Order of two Bloch levels at Γ in a hexagonal lattice with space group P6₃/mcm

A particle in the infinite continuum has H = −∇² + V, with

V = −0.8 C₁ − 0.6 C₂
C₁ = [cos x + cos y + cos(x − y)] cos 2z
C₂ = [sin(2x − y) − sin(x − 2y) − sin(x + y)] sin z

The coordinates are the phases bᵢ·r of the cell's reciprocal basis, so ∇² = ∂x² + ∂x∂y + ∂y² + 0.5∂z², with energies in units of ħ²b₁²/2m. Reciprocal vectors G = (h, j, l) have integer entries, and |G|² = h² + hj + j² + 0.5l².

At Bloch vector k = (0, 0, 0), sector A is even under (x, y, z) → (−x, −x + y, z) and (−y, −x, −z), and odd under (−y, −x, z + π). Sector B is even under (−x, −x + y, z) and (−x + y, −x, −z + π), and odd under (−x + y, y, z + π). Bound their lowest levels, E_A and E_B, and Δ = E_B − E_A.

Bounds are rounded outwards (lower ones down, upper ones up). Percentages, and bounds on Δ for this V, come from the printed numbers.

Term by term V ≥ −(0.8×3 + 0.6×3) = −4.2, and subdividing the cell proves V ≥ v = −2.41.

Sector A has symmetrized waves of kinetic energy 0.5, 1.5, 3.5, …, of which ten are needed.

function | kinetic energy t | mean square
f₁ = cos z | 0.5 | 1/2
f₂ = [cos x + cos y + cos(x − y)] cos z | 1.5 | 3/4
f₃ = [cos(2x − y) + cos(x − 2y) + cos(x + y)] cos z | 3.5 | 3/4
f₄ = [cos 2x + cos 2y + cos(2x − 2y)] cos z | 4.5 | 3/4
f₅ = cos 3z | 4.5 | 1/2
f₆ = [sin(2x − y) − sin(x − 2y) − sin(x + y)] sin 2z | 5 | 3/4
f₇ = [cos x + cos y + cos(x − y)] cos 3z | 5.5 | 3/4
f₈ = [cos(2x − y) + cos(x − 2y) + cos(x + y)] cos 3z | 7.5 | 3/4
f₉ = [cos 2x + cos 2y + cos(2x − 2y)] cos 3z | 8.5 | 3/4
f₁₀ = [sin(3x − 2y) + sin(3x − y) − sin(2x − 3y) − sin(2x + y) − sin(x − 3y) − sin(x + 2y)] sin 2z | 9 | 3/2

C₁f₁ = (1/2) f₂ + (1/2) f₇
C₂f₁ = (1/2) f₆
Vf₁ = −0.4 f₂ − 0.3 f₆ − 0.4 f₇
C₁f₂ = (3/4) f₁ + (1/2) f₂ + (1/2) f₃ + (1/4) f₄ + (3/4) f₅ + (1/2) f₇ + (1/2) f₈ + (1/4) f₉
C₂f₂ = (1/4) f₁₀
Vf₂ = −0.6 f₁ − 0.4 f₂ − 0.4 f₃ − 0.2 f₄ − 0.6 f₅ − 0.4 f₇ − 0.4 f₈ − 0.2 f₉ − 0.15 f₁₀

So f₁ has energy θ = 0.5, and squared couplings (after normalization) w₂ = 0.4²×(3/2) = 0.24, w₆ = 0.3²×(3/2) = 0.135 and w₇ = 0.4²×(3/2) = 0.24. Orthogonal to f₁ and f₂, H ≥ t + v ≥ 3.5 − 2.41 = 1.09. So E = −0.04 is a lower bound if the Schur complement of H − E on f₁ and f₂ is nonnegative. Each other function lowers that by at most the product of its couplings over t + v − E, which leaves 1/2 × [[a, b], [b, c]], with
a = 0.54 − 0.135/2.63 − 0.24/3.13 ≥ 0.411
c = 1.71 − 0.24/1.13 − 0.42/2.13 − 0.24/3.13 − 0.24/5.13 − 0.06/6.13 − 0.0675/6.63 ≥ 1.156
|b| = |−0.6 − 0.24/3.13| ≤ 0.677
As a > 0 and ac ≥ b², E_A ≥ −0.04. From above, f₁ + u f₂ has energy (0.5 − 1.2 u + 1.65 u²)/(1 + 1.5 u²), and u = 0.46 gives E_A ≤ 0.23.

Sector B starts at t = 0.5, 1.5, 3, …, of which twelve are needed.

function | t | mean square
g₁ = sin z | 0.5 | 1/2
g₂ = [cos x + cos y + cos(x − y)] sin z | 1.5 | 3/4
g₃ = sin(2x − y) − sin(x − 2y) − sin(x + y) | 3 | 3/2
g₄ = [cos(2x − y) + cos(x − 2y) + cos(x + y)] sin z | 3.5 | 3/4
g₅ = [cos 2x + cos 2y + cos(2x − 2y)] sin z | 4.5 | 3/4
g₆ = sin 3z | 4.5 | 1/2
g₇ = [sin(2x − y) − sin(x − 2y) − sin(x + y)] cos 2z | 5 | 3/4
g₈ = [cos x + cos y + cos(x − y)] sin 3z | 5.5 | 3/4
g₉ = sin(3x − 2y) + sin(3x − y) − sin(2x − 3y) − sin(2x + y) − sin(x − 3y) − sin(x + 2y) | 7 | 3
g₁₀ = [cos(2x − y) + cos(x − 2y) + cos(x + y)] sin 3z | 7.5 | 3/4
g₁₁ = [cos 2x + cos 2y + cos(2x − 2y)] sin 3z | 8.5 | 3/4
g₁₂ = [sin(3x − 2y) + sin(3x − y) − sin(2x − 3y) − sin(2x + y) − sin(x − 3y) − sin(x + 2y)] cos 2z | 9 | 3/2

C₁g₁ = −(1/2) g₂ + (1/2) g₈
C₂g₁ = (1/2) g₃ − (1/2) g₇
Vg₁ = 0.4 g₂ − 0.3 g₃ + 0.3 g₇ − 0.4 g₈
C₁g₂ = −(3/4) g₁ − (1/2) g₂ − (1/2) g₄ − (1/4) g₅ + (3/4) g₆ + (1/2) g₈ + (1/2) g₁₀ + (1/4) g₁₁
C₂g₂ = (1/4) g₉ − (1/4) g₁₂
Vg₂ = 0.6 g₁ + 0.4 g₂ + 0.4 g₄ + 0.2 g₅ − 0.6 g₆ − 0.4 g₈ − 0.15 g₉ − 0.4 g₁₀ − 0.2 g₁₁ + 0.15 g₁₂

Here θ = 0.5, and w₂ = 0.4²×(3/2) = 0.24, w₃ = 0.3²×3 = 0.27, w₇ = 0.3²×(3/2) = 0.135 and w₈ = 0.4²×(3/2) = 0.24. Keeping g₁ and g₂, with E = −0.12 below 3 − 2.41:
a = 0.62 − 0.27/0.71 − 0.135/2.71 − 0.24/3.21 ≥ 0.115
c = 3.03 − 0.24/1.21 − 0.42/2.21 − 0.24/3.21 − 0.135/4.71 − 0.24/5.21 − 0.06/6.21 − 0.0675/6.71 ≥ 2.472
|b| = |0.6 − 0.24/3.21| ≤ 0.526
As a > 0 and ac ≥ b², E_B ≥ −0.12. From above, g₁ + u g₂ has energy (0.5 + 1.2 u + 2.85 u²)/(1 + 1.5 u²), and u = −0.26 gives E_B ≤ 0.35.

So far −0.35 ≤ Δ ≤ 0.39, which leaves the order open. Now let P project on a sector's n functions of least kinetic energy, listed above or not. Ritz's upper bound ignores the rest. Schur's lower bound keeps the couplings to them, but lowers V to −2.41 among them. Aronszajn's lowers W = V + 2.41 ≥ 0 to WP(PWP)⁻¹PW, and also bounds the second level, which Temple's inequality needs.

sector | n | Ritz (upper) | Schur | Aronszajn | Temple | (upper − best lower)/splitting | time
A | 1 | 0.50 | −1.08 | −0.98 | −55.63 | 1399% | 5 ms
A | 3 | 0.22 | −0.02 | 0.02 | −0.55 | 189% | 4 ms
A | 7 | 0.100 | 0.081 | 0.083 | 0.008 | 16% | 4 ms
A | 16 | 0.0880 | 0.0866 | 0.0866 | 0.0740 | 1.3% | 5 ms
A | 36 | 0.0868374 | 0.0868329 | 0.0868330 | 0.0867448 | 0.0042% | 7 ms
A | 81 | 0.08683339 | 0.08683337 | 0.08683337 | 0.08683324 | 1.9×10⁻⁵% | 14 ms
B | 1 | 0.50 | −1.09 | −0.98 | no bound | 1399% | 5 ms
B | 3 | 0.26 | 0.14 | 0.14 | −0.20 | 113% | 9 ms
B | 7 | 0.224 | 0.170 | 0.173 | 0.099 | 48% | 5 ms
B | 16 | 0.19313 | 0.19253 | 0.19254 | 0.18896 | 0.56% | 6 ms
B | 36 | 0.1926413 | 0.1926373 | 0.1926373 | 0.1925908 | 0.0038% | 8 ms
B | 80 | 0.19263778 | 0.19263777 | 0.19263777 | 0.19263770 | 9.5×10⁻⁶% | 17 ms

Hence 0.10580438 ≤ Δ ≤ 0.10580441, and A is lower. Among all the levels at this k (uncertified), E_A is band 2 and E_B is band 3.

First-order perturbation theory gives Δ = 0, missing the splitting. Second order gives 0.5 − 0.24/1 − 0.135/4.5 − 0.24/5 ≈ 0.182 for A, which is provably too high, by about 90% of |Δ|. For B it gives 0.5 − 0.24/1 − 0.27/2.5 − 0.135/4.5 − 0.24/5 ≈ 0.074, which is provably too low, by about 112% of |Δ|.

With λV in place of V, the two unrounded second-order sums predict Δ ≈ −0.108 λ².

λ | predicted | certified Δ
−1 | −0.108 | [−0.264, −0.263]
0.25 | −0.00675 | [−0.00250, −0.00249]
0.5 | −0.0270 | [0.00576, 0.00577]
1 | −0.108 | [0.105, 0.106]
2 | −0.432 | [0.553, 0.554]
4 | −1.73 | [1.73, 1.74]

By continuity the two levels cross between λ = 0.25 and 0.5.